A one-dimensional cluster ABC with contact forces

The real line holds one particle A of mass 5, one particle B of mass 3 and one particle C of mass 1. H = Σpᵢ²/2mᵢ + Σgᵢⱼδ(xᵢ − xⱼ) over three pairs (ħ = 1), where g(AB) = −1, g(AC) = −4 and g(BC) = −1. Is ABC stable, and where is the bottom E of its spectrum?

Decimal bounds, including those on the margin of stability, are rounded outwards (lower ones down, upper ones up). Percentages come from the printed bounds.

A pair of reduced mass μ has the cusp exp(−κ|x|), with κ = −μg: κ(AB) = 1 × 15/8 = 15/8, κ(AC) = 4 × 5/6 = 10/3 and κ(BC) = 1 × 3/4 = 3/4. So AB is bound at −½ × 15/8 × 1 = −15/16, AC is bound at −½ × 10/3 × 4 = −20/3 and BC is bound at −½ × 3/4 × 1 = −3/8.

Hall–Post: the internal kinetic energy is the sum of the pairs' relative ones with weights (mᵢ + mⱼ)/9, and each weight divides that pair's energy. That gives E ≥ −(15/16)/(8/9) − (20/3)/(2/3) − (3/8)/(4/9) = −1523/128 ≥ −11.8985.

Barta: E is at least the least Hψ/ψ of any positive ψ. The product ψ of the three cusps cancels every δ, and decays in each gap at the rate a = Σκ of the pairs spanning it. With vᵢ = −∂ᵢ ln ψ/mᵢ, the three orderings up to reflection have
ordering | a | v | Hψ/ψ = −Σ½mv² | probability
ABC | 125/24, 49/12 | −25/24, 3/8, 49/12 | −3125/1152 − 27/128 − 2401/288 = −1081/96 | 63/286
ACB | 125/24, 21/8 | −25/24, 31/12, 7/8 | −3125/1152 − 961/288 − 147/128 = −691/96 | 49/143
BAC | 21/8, 49/12 | −7/8, −7/24, 49/12 | −147/128 − 245/1152 − 2401/288 = −931/96 | 125/286
The least value, in ABC, proves E ≥ −1081/96 ≥ −11.2605. The probabilities go as 1/Πa, and averaging gives E ≤ −63049/6864 ≤ −9.1854.

The v need not be a gradient. Squaring ∂ᵢ + mᵢvᵢ proves E ≥ −max Σ½mv² whenever the separation speeds of two neighbours, before and after their exchange, add up to at least −2g: 2 for AB, 8 for AC and 2 for BC. The optimum rounds to this, with v reversed and negated in mirror images.
ordering | v | Σ½mv²
ABC | −0.94, 0.32, 3.73 | 9.31905
ACB | −1.23, 2.6, 1.19 | 9.2864
BAC | −0.96, −0.22, 3.95 | 9.30465
In BAC, for instance, BA has 0.74 + 1.26 = 2 with ABC and AC has 4.17 + 3.83 = 8 with BCA. Hence E ≥ −9.31905.

For an upper bound, let the rate in a gap depend freely on the two groups that it separates: a = 5.5 for A–BC, 3 for B–AC and 3.9 for C–AB.
ordering | probability, rounded to sum to 1 | v | Σ½mv² | contacts Σga
ABC | 0.2419 | −1.1, 8/15, 3.9 | 11.06 | −5.5 − 3.9 = −9.4
ACB | 0.3145 | −1.1, 2.5, 1 | 7.650 | −22 − 3 = −25
BAC | 0.4436 | −1, −0.18, 3.9 | 9.186 | −3 − 15.6 = −18.6
The unrounded entries give E ≤ −9.2316, and sums of 3, 8 and 24 such functions give −9.2434, −9.2530 and −9.2551 (0.60 s).

Against E ≤ −9.2551, relative gaps are 29% for Hall–Post, 22% for Barta and 0.52% for the unrounded v, whose bound is −9.3034 (8 ms). Uncertified, the optimum's multipliers (and the trial state) give probability 0.444 (0.440) to BAC, 0.284 (0.308) to ACB and 0.272 (0.252) to ABC, while ⟨δ⟩ is 2.55 (2.61) for AB, 3.51 (3.49) for AC and 2.03 (1.93) for BC.

Thresholds are −20/3 for B + AC, −15/16 for C + AB and −3/8 for A + BC. So ABC is stable, by at least 2.5884 and at most 2.6368, against B + AC.